Ising diamond chain, with J₁, J₂, J₃, J₄, J₅ and h

Each cell of an infinite diamond chain has spins a, b and c, each ±1. A prime marks a spin of the previous cell. The energy is the sum over cells of w = J₁bc + J₂(ab + ac′) + J₃(ac + ab′) + J₄(bb′ + cc′) + J₅(bc′ + cb′) − h(a + b + c). Bound the least energy per cell, E₀, over all sequences, for (J₁, J₂, J₃, J₄, J₅, h) = (2, 1, 1, 2, 2, 2), (3, 3, 2, 1, 1, 1) and (3, 2, 1, 2, 1, 6).

A sequence is a walk v → v′ on 8 states, the last cell, and w(x) is the cost of appending x. For any function u, u(v′) − u(v) telescopes, so E₀ ≥ min [w + u(v′) − u(v)] over all steps. Any cycle's mean cost is an upper bound, and the best u reaches the minimum mean cycle.

For (2, 1, 1, 2, 2, 2), no step is cheaper than appending +++ to +−−, so E₀ ≥ 2 − 4 − 4 − 6 = −12. Howard's policy iteration chooses one step p from each state, at first the cheapest. It keeps the best cycle, reroutes the states that miss it, and solves u(v) = w − (cycle mean) + u(v′) along p. The next round takes the steps of least w + u(v′). The table gives each round's p, after rerouting, and its u.

v | w(+++) | w(++−) | w(+−+) | w(+−−) | w(−++) | w(−+−) | w(−−+) | w(−−−) | p₁ | u₁ | p₂ | u₂
+++ | 8 | −2 | −2 | −4 | 4 | −2 | −2 | 0 | +−− | 0 | +−− | 0
++− | −2 | −4 | −4 | 2 | −2 | 0 | 0 | 10 | +++ | 6 | +++ | 6
+−+ | −2 | −4 | −4 | 2 | −2 | 0 | 0 | 10 | ++− | 10 | +++ | 6
+−− | −12 | −6 | −6 | 8 | −8 | 2 | 2 | 20 | +++ | −4 | +++ | −4
−++ | 8 | −2 | −2 | −4 | 4 | −2 | −2 | 0 | +−− | 0 | +−− | 0
−+− | −2 | −4 | −4 | 2 | −2 | 0 | 0 | 10 | ++− | 10 | +++ | 6
−−+ | −2 | −4 | −4 | 2 | −2 | 0 | 0 | 10 | ++− | 10 | +++ | 6
−−− | −12 | −6 | −6 | 8 | −8 | 2 | 2 | 20 | +++ | −4 | +++ | −4

Gaps are relative to the full range of the energy per cell, from the minimum to the maximum mean cycle, 28.
Round 1: repeating (+−− +++) gives E₀ ≤ −8. A worst step, +−+ → +++, gives E₀ ≥ −2 − 10 = −12, a gap of 14%.
Round 2: repeating (+−− +++) gives E₀ ≤ −8. Take u = u₂. Then no excess Δ = w + u(v′) − u(v) + 8 is negative:

v | u | Δ(+++) | Δ(++−) | Δ(+−+) | Δ(+−−) | Δ(−++) | Δ(−+−) | Δ(−−+) | Δ(−−−)
+++ | 0 | 16 | 12 | 12 | 0 | 12 | 12 | 12 | 4
++− | 6 | 0 | 4 | 4 | 0 | 0 | 8 | 8 | 8
+−+ | 6 | 0 | 4 | 4 | 0 | 0 | 8 | 8 | 8
+−− | −4 | 0 | 12 | 12 | 16 | 4 | 20 | 20 | 28
−++ | 0 | 16 | 12 | 12 | 0 | 12 | 12 | 12 | 4
−+− | 6 | 0 | 4 | 4 | 0 | 0 | 8 | 8 | 8
−−+ | 6 | 0 | 4 | 4 | 0 | 0 | 8 | 8 | 8
−−− | −4 | 0 | 12 | 12 | 16 | 4 | 20 | 20 | 28

Δ vanishes along +−− → +++ → +−−, which repeats (+++ +−−), so E₀ = J₁ − 2J₄ − 2J₅ − h = −8. No other cycle ties. A cheapest fault, …(+++ +−−) −++ +−− (+++ +−−)…, pays 4 on +−− → −++. Now vary h ≥ 0 alone. As E₀ is concave, certificates at the crossings and limits (not shown) prove the whole table.

a ground state | E₀ | range
(+++ +−−) | −6 − h | 0 ≤ h ≤ 8
(+++ ++−) | 2 − 2h | 8 ≤ h ≤ 12
(+++) | 14 − 3h | h ≥ 12

For (3, 3, 2, 1, 1, 1), no step is cheaper than appending +−+ to +−−, so E₀ ≥ −3 − 6 − 1 = −10.

v | w(+++) | w(++−) | w(+−+) | w(+−−) | w(−++) | w(−+−) | w(−−+) | w(−−−) | p₁ | u₁ | p₂ | u₂
+++ | 14 | 2 | 0 | 0 | −4 | −8 | −6 | 2 | −+− | −6 | −+− | −2
++− | 4 | −4 | −6 | −2 | −2 | −2 | 0 | 12 | +−+ | −2 | +−− | 0
+−+ | 6 | −2 | −4 | 0 | −4 | −4 | −2 | 10 | +−+ | 0 | −++ | 0
+−− | −4 | −8 | −10 | −2 | −2 | 2 | 4 | 20 | +−+ | −6 | +−+ | −4
−++ | 14 | 2 | 0 | 0 | −4 | −8 | −6 | 2 | −+− | −6 | −+− | −2
−+− | 4 | −4 | −6 | −2 | −2 | −2 | 0 | 12 | +−+ | −2 | +−− | 0
−−+ | 6 | −2 | −4 | 0 | −4 | −4 | −2 | 10 | +−+ | 0 | −++ | 0
−−− | −4 | −8 | −10 | −2 | −2 | 2 | 4 | 20 | +−+ | −6 | +−+ | −4

Gaps are relative to the full range, 26.
Round 1: repeating (+−+) gives E₀ ≤ −4. A worst step, +−+ → −++, gives E₀ ≥ −4 − 6 = −10, a gap of 23%.
Round 2: repeating (−++ −+− +−− +−+) gives E₀ ≤ −6. Take u = u₂. Then no excess Δ = w + u(v′) − u(v) + 6 is negative:

v | u | Δ(+++) | Δ(++−) | Δ(+−+) | Δ(+−−) | Δ(−++) | Δ(−+−) | Δ(−−+) | Δ(−−−)
+++ | −2 | 20 | 10 | 8 | 4 | 2 | 0 | 2 | 6
++− | 0 | 8 | 2 | 0 | 0 | 2 | 4 | 6 | 14
+−+ | 0 | 10 | 4 | 2 | 2 | 0 | 2 | 4 | 12
+−− | −4 | 4 | 2 | 0 | 4 | 6 | 12 | 14 | 26
−++ | −2 | 20 | 10 | 8 | 4 | 2 | 0 | 2 | 6
−+− | 0 | 8 | 2 | 0 | 0 | 2 | 4 | 6 | 14
−−+ | 0 | 10 | 4 | 2 | 2 | 0 | 2 | 4 | 12
−−− | −4 | 4 | 2 | 0 | 4 | 6 | 12 | 14 | 26

Δ vanishes along −+− → +−+ → −++ → −+−, which repeats (+−+ −++ −+−), so E₀ = (2J₃ + 2J₅ − J₁ − 6J₂ − 2J₄ − h)/3 = −6. Other cycles, such as (+−+ −++ −+− +−−), have no excess either. In all, 5 steps on 4 states lie on such cycles. The largest eigenvalue of their adjacency matrix is the root 1.2207 of x⁴ − x − 1, whose logarithm, 0.199, is the residual entropy per cell. Now vary h ≥ 0 alone.

a ground state | E₀ | range
(+−+ −++ −+− +−−) | −6 | 0 ≤ h ≤ 1
(+−+ −++ −+−) | (−17 − h)/3 | 1 ≤ h ≤ 4
(++−) | −3 − h | 4 ≤ h ≤ 8
(+++ ++−) | 5 − 2h | 8 ≤ h ≤ 12
(+++) | 17 − 3h | h ≥ 12

For (3, 2, 1, 2, 1, 6), no step is cheaper than appending +++ to +−−, so E₀ ≥ 3 − 4 − 2 − 18 = −21.

v | w(+++) | w(++−) | w(+−+) | w(+−−) | w(−++) | w(−+−) | w(−−+) | w(−−−) | p₁ | u₁ | p₂ | u₂
+++ | −3 | −5 | −7 | 3 | −3 | −1 | 1 | 15 | +−+ | 0 | +−+ | 6
++− | −13 | −7 | −13 | 5 | −5 | 5 | 3 | 25 | +++ | −4 | +−+ | 0
+−+ | −11 | −9 | −7 | 7 | −7 | −1 | 5 | 23 | +++ | −2 | ++− | 2
+−− | −21 | −11 | −13 | 9 | −9 | 5 | 7 | 33 | +++ | −12 | +++ | −4
−++ | −3 | −5 | −7 | 3 | −3 | −1 | 1 | 15 | +−+ | 0 | +−+ | 6
−+− | −13 | −7 | −13 | 5 | −5 | 5 | 3 | 25 | +++ | −4 | +−+ | 0
−−+ | −11 | −9 | −7 | 7 | −7 | −1 | 5 | 23 | +++ | −2 | ++− | 2
−−− | −21 | −11 | −13 | 9 | −9 | 5 | 7 | 33 | +++ | −12 | +++ | −4

Gaps are relative to the full range, 44.
Round 1: repeating (+−+ +++) gives E₀ ≤ −9. A worst step, ++− → +−+, gives E₀ ≥ −13 − 2 + 4 = −11, a gap of 4.5%.
Round 2: repeating (+−+ ++−) gives E₀ ≤ −11. Take u = u₂. Then no excess Δ = w + u(v′) − u(v) + 11 is negative:

v | u | Δ(+++) | Δ(++−) | Δ(+−+) | Δ(+−−) | Δ(−++) | Δ(−+−) | Δ(−−+) | Δ(−−−)
+++ | 6 | 8 | 0 | 0 | 4 | 8 | 4 | 8 | 16
++− | 0 | 4 | 4 | 0 | 12 | 12 | 16 | 16 | 32
+−+ | 2 | 4 | 0 | 4 | 12 | 8 | 8 | 16 | 28
+−− | −4 | 0 | 4 | 4 | 20 | 12 | 20 | 24 | 44
−++ | 6 | 8 | 0 | 0 | 4 | 8 | 4 | 8 | 16
−+− | 0 | 4 | 4 | 0 | 12 | 12 | 16 | 16 | 32
−−+ | 2 | 4 | 0 | 4 | 12 | 8 | 8 | 16 | 28
−−− | −4 | 0 | 4 | 4 | 20 | 12 | 20 | 24 | 44

Δ vanishes along +−+ → ++− → +−+, which repeats (++− +−+), so E₀ = 2J₅ − J₁ − 2J₄ − h = −11. No other cycle ties. A cheapest fault, …(++− +−+) +−+ (++− +−+)…, pays 4 on +−+ → +−+. Now vary h ≥ 0 alone.

a ground state | E₀ | range
(+−+ −+−) | −7 | 0 ≤ h ≤ 2
(++− +−+) | −5 − h | 2 ≤ h ≤ 8
(+++ ++−) | 3 − 2h | 8 ≤ h ≤ 12
(+++) | 15 − 3h | h ≥ 12